Is HSrBr linear or bent?

Let ρ be the departure of the H–Sr–Br angle of HSrBr from 180°, in radians, and model the bend as motion in a whole plane with radius ρ. In cm⁻¹,

H = −3.6∇² + V, V = −647.2ρ² + 905.3ρ⁴.

V was fitted to CCSD(T)/def2-TZVPP energies along a relaxed scan, cut at ρ = 0.9 to suit the fit (rms error 5 cm⁻¹), and K = 3.6 comes from the mass-weighted length of that path's inner part; the rounded numbers define H. Its levels E(n, ℓ) have n radial nodes and angular momentum ℓ. Bound γ = 1 − 4[E(0,1) − E(0,0)]/[E(1,0) − E(0,0)], which is −1 for a harmonic linear molecule and +1 for a rigidly bent one. All claims are about this model, not about experiment.

Bounds, including derived ones, are rounded outwards (lower ones down, upper ones up). Slacks come from the printed numbers.

V is lowest, −115.67, at an angle of 145.7°. Put t = ρ². The uncertainty relation in sector ℓ is ⟨−∇²⟩⟨t⟩ ≥ (ℓ + 1)², so a line under V(t) gives a bound. V exceeds its tangent at t = b by 905.3(t − b)². For ℓ = 0, b = 0.372 gives −125.28 + 2√(3.6·26.3432), so E(0,0) ≥ −106. For ℓ = 1, b = 0.406 gives −149.23 + 4√(3.6·87.9036), so E(0,1) ≥ −79. For ℓ = 2, b = 0.45 gives −183.32 + 6√(3.6·167.57), so E(0,2) ≥ −36.

From above, the radial function ρ^p exp(−kt) has ⟨tʲ⟩ = (p + 1)…(p + j)/(2k)ʲ and kinetic energy 2Kk(1 + ℓ²/p), or 2Kk at ℓ = 0. For ℓ = 0, p = 2 and k = 4.78 give kinetic energy 34.42 and ⟨V⟩ = −203.10 + 118.87, so E(0,0) ≤ −49.8. For ℓ = 1, p = 3 and k = 5.65 give kinetic energy 54.24 and ⟨V⟩ = −229.10 + 141.80, so E(0,1) ≤ −33.0. For ℓ = 2, p = 4 and k = 6.24 give kinetic energy 89.86 and ⟨V⟩ = −259.29 + 174.38, so E(0,2) ≤ 5.0.

Barta's bound, the least local energy Hψ/ψ of a nodeless radial function, can follow the shape of V. The function exp(−11.617t)(1 + 1.36t)^11 has local energy

(−48.1392 − 353.115t + 975.44t² − 2329.06t³ + 1674.44t⁴)/(1 + 1.36t)²,

which dips to −59.44 at t = 0.15 and −59.42 at t = 0.54. The table gives its minimum, checked by Sturm's theorem, and each bound's slack, which is its distance to the opposite bound in the last row of the final table, relative to the zero-point energy 57.70.

ℓ | Barta's function | bound | slack | slack of the tangent | slack from above
0 | exp(−11.617t)(1 + 1.36t)^11 | −59.5 | 2.6% | 83% | 14%
1 | ρ exp(−14.81t)(1 + 0.794t)^20 | −37.98 | 1.6% | 73% | 7.1%
2 | ρ² exp(−16.836t)(1 + 0.571t)^29 | 2.15 | 0.93% | 67% | 4.0%

E(1,0) has a node, so Barta's bound does not reach it. Write V = −1529.957 + 1706.58ρ² + 905.3(ρ² − 1.3)², and replace the square of R = ρ² − 1.3 by RPR ≤ R², where P projects on N states of the oscillator in front, as Bazley and Fox do. That lowers every level and leaves a finite matrix. With Ritz values from above, in N + 1 states:

N | E(0,0) | E(0,1) | E(0,2) | E(1,0) | γ | time
2 | [−749, −35] | [−594, −16] | [−440, 21] | [−433, 124] | no bound | 10 ms
4 | [−143, −57] | [−42.3, −36.6] | [2.29, 2.85] | [−47, 60] | [−42, 1] | 10 ms
6 | [−58.028, −57.972] | [−37.113, −37.071] | [2.662, 2.688] | [53.92, 54.19] | [0.2508, 0.2565] | 20 ms
8 | [−57.972984, −57.972941] | [−37.073155, −37.073061] | [2.68605, 2.68620] | [54.18387, 54.18480] | [0.254617, 0.254630] | 20 ms

So in this model HSrBr is quasi-linear, on the bent side. Its ground level lies below the barrier to linearity, by about 58.0 cm⁻¹. E(1,0) − E(0,2), which is zero for an oscillator, lies in [51.497, 51.499].

Gaps and ratios use the printed bounds unless stated. Intermediate decimals and uncertified values are each rounded from full precision. The verdict uses the row N = 8.